Free energy of the hard-core lattice gas on a two-dimensional net with coordination 3 and 4

The infinite net has sites A, B, C and D in each cell (x,y). The bonds are A–B, A–C, A–D(0,−1), B–C(−1,0), B–D, B–D(−1,−1), C–D and their translates, where a bare letter means cell 0. Each site holds n = 0 or 1 particles. The Boltzmann weight has a factor (1 − nᵢnⱼ) for each bond and 2^nᵢ for each site. Z sums these weights on a box of N sites with free boundaries. Bound p = lim (ln Z)/N, which is −βf per site.

Bounds are rounded outwards (lower ones down, upper ones up). Gaps and percentages come from the printed numbers.

Label sublattices by x + y mod 2, and give the states 0, 1 independent probabilities (1, 0) on A₀, B₁, C₁ and D₀; (1/3, 2/3) on A₁, B₀, C₀ and D₁, which breaks no exclusion. By Gibbs–Bogoliubov, p is at least any state's entropy plus its mean log weight, here 0.3183 + (1/3) ln 2, so p ≥ 0.5493.

Order the sites by y, then x, then letter, and write the weight as a product of one factor W per site, which depends on that site and on a few earlier ones, its shield. Summing over the last site turns its W into a number R(shield), and so on backwards, so each site multiplies Z by between min R and max R. Moving a positive factor from some sites in one W to their translates in another leaves p unchanged, and can make R more even. Each site is numbered 0, and its shield 1, 2, … is the first k of its list, but always includes those before the semicolon, with which it interacts.
A: D(0,−1); C(−1,0), D(−1,−1), D(1,−1), D(−1,0), D(2,−1), D(−2,0), D(3,−1), D(−3,0), D(4,−1)
B: A, C(−1,0), D(−1,−1); D(−1,0), D(0,−1), D(1,−1), D(−2,0), D(2,−1), D(−3,0), D(3,−1)
C: A; B, D(0,−1), D(1,−1), D(−1,0), D(2,−1), D(−2,0), D(3,−1), D(−3,0), D(4,−1)
D: C, B; D(−1,0), D(0,−1), D(1,−1), D(−2,0), D(2,−1), D(−3,0), D(3,−1), D(−4,0)
States that break an exclusion within the shield cannot occur, and are left out.

With nothing moved, only the sites that interact with site 0 matter.
A: W = (1 − n₀n₁) · 2^n₀, so R(0) = 1 + 2 = 3, R(1) = 1.
B: W = (1 − n₀n₁)(1 − n₀n₂)(1 − n₀n₃) · 2^n₀, so R(000) = 1 + 2 = 3, and otherwise R = 1.
C: W = (1 − n₀n₁) · 2^n₀, so R(0) = 1 + 2 = 3, R(1) = 1.
D: W = (1 − n₀n₁)(1 − n₀n₂) · 2^n₀, so R(00) = 1 + 2 = 3, R(01) = R(10) = R(11) = 1.
Hence 1 × 1 × 1 × 1 ≤ e^(4p) ≤ 3 × 3 × 3 × 3, and 0.000 ≤ p ≤ 1.099.

At k = 1, move factors from 1 of A to 0 of D; 1 of B to 0 of A; 2 of B to 0 of C; 3 of B to 0 of D; 1 of C to 0 of A; 2 of D to 0 of B and 1 of D to 0 of C.
A: W = (1 − n₀n₁) · 2^n₀ · (12/7)^n₁ · (3/4)^n₀ · (8/17)^n₀, so R(0) = 1 + 12/17 = 29/17, R(1) = 12/7.
B: W = (1 − n₀n₁)(1 − n₀n₂)(1 − n₀n₃) · 2^n₀ · (4/3)^(n₁ + n₂ + n₃) · (8/11)^n₀, so R(000) = 1 + 16/11 = 27/11, R(001) = R(010) = R(100) = 4/3, R(011) = R(101) = R(110) = 16/9, R(111) = 64/27.
C: W = (1 − n₀n₁) · 2^n₀ · (3/4)^n₀ · (17/8)^n₁ · (8/11)^n₀, so R(0) = 1 + 12/11 = 23/11, R(1) = 17/8.
D: W = (1 − n₀n₁)(1 − n₀n₂) · 2^n₀ · (7/12)^n₀ · (3/4)^n₀ · (11/8)^(n₁ + n₂), so R(00) = 1 + 7/8 = 15/8, R(01) = R(10) = 11/8, R(11) = 121/64.
Hence 29/17 × 4/3 × 23/11 × 11/8 ≤ e^(4p) ≤ 12/7 × 27/11 × 17/8 × 121/64, and 0.469 ≤ p ≤ 0.707.

Next, arbitrary moved factors are optimized for each side separately, the lower one by a local search. The upper bound is then the Markov entropy decomposition, which replaces the entropy per site by that of a site given its shield. Gaps are relative to Δ ≈ 0.608, the midpoint of the best bounds.
k | shield states | p ≥ | p ≤ | gap/Δ | time
1 | 16 | 0.540 | 0.694 | 25% | 0.08 s
2 | 19 | 0.559 | 0.636 | 13% | 0.08 s
3 | 29 | 0.590 | 0.622 | 5.3% | 0.08 s
4 | 54 | 0.600 | 0.618 | 3.0% | 0.09 s
6 | 188 | 0.6064 | 0.6088 | 0.39% | 0.1 s
8 | 752 | 0.60766 | 0.60813 | 0.077% | 0.6 s
10 | 3,008 | 0.60779 | 0.60790 | 0.018% | 23 s

The table's lower bounds first beat the product state's at k = 2. The Bethe approximation, 0.5958, lies 2.0% of Δ below the best lower bound. At k = 6, the upper bound is 1.099 with nothing moved, 0.6932 with one-site factors, 0.6275 with pairs, 0.6092 with triples and 0.6088 with four-site factors, as with all factors.

The local distribution that attains the k = 10 upper bound has, uncertified, ⟨nᵢ⟩ = 0.295, against 0.333 in the product state. With the weight 2^(nᵢ) changed to w^(nᵢ), w = 100/51 gives p ≤ 0.60208 and w = 51/25 gives p ≤ 0.61375. As p is convex in ln w, with slope ⟨nᵢ⟩, chords to p ≥ 0.60779 prove 0.288 ≤ ⟨nᵢ⟩ ≤ 0.301, averaged over sites. For the entropy s = p − ⟨nᵢ⟩ ln(2) that means 0.3991 ≤ s ≤ 0.4083, out of ln 2 = 0.693.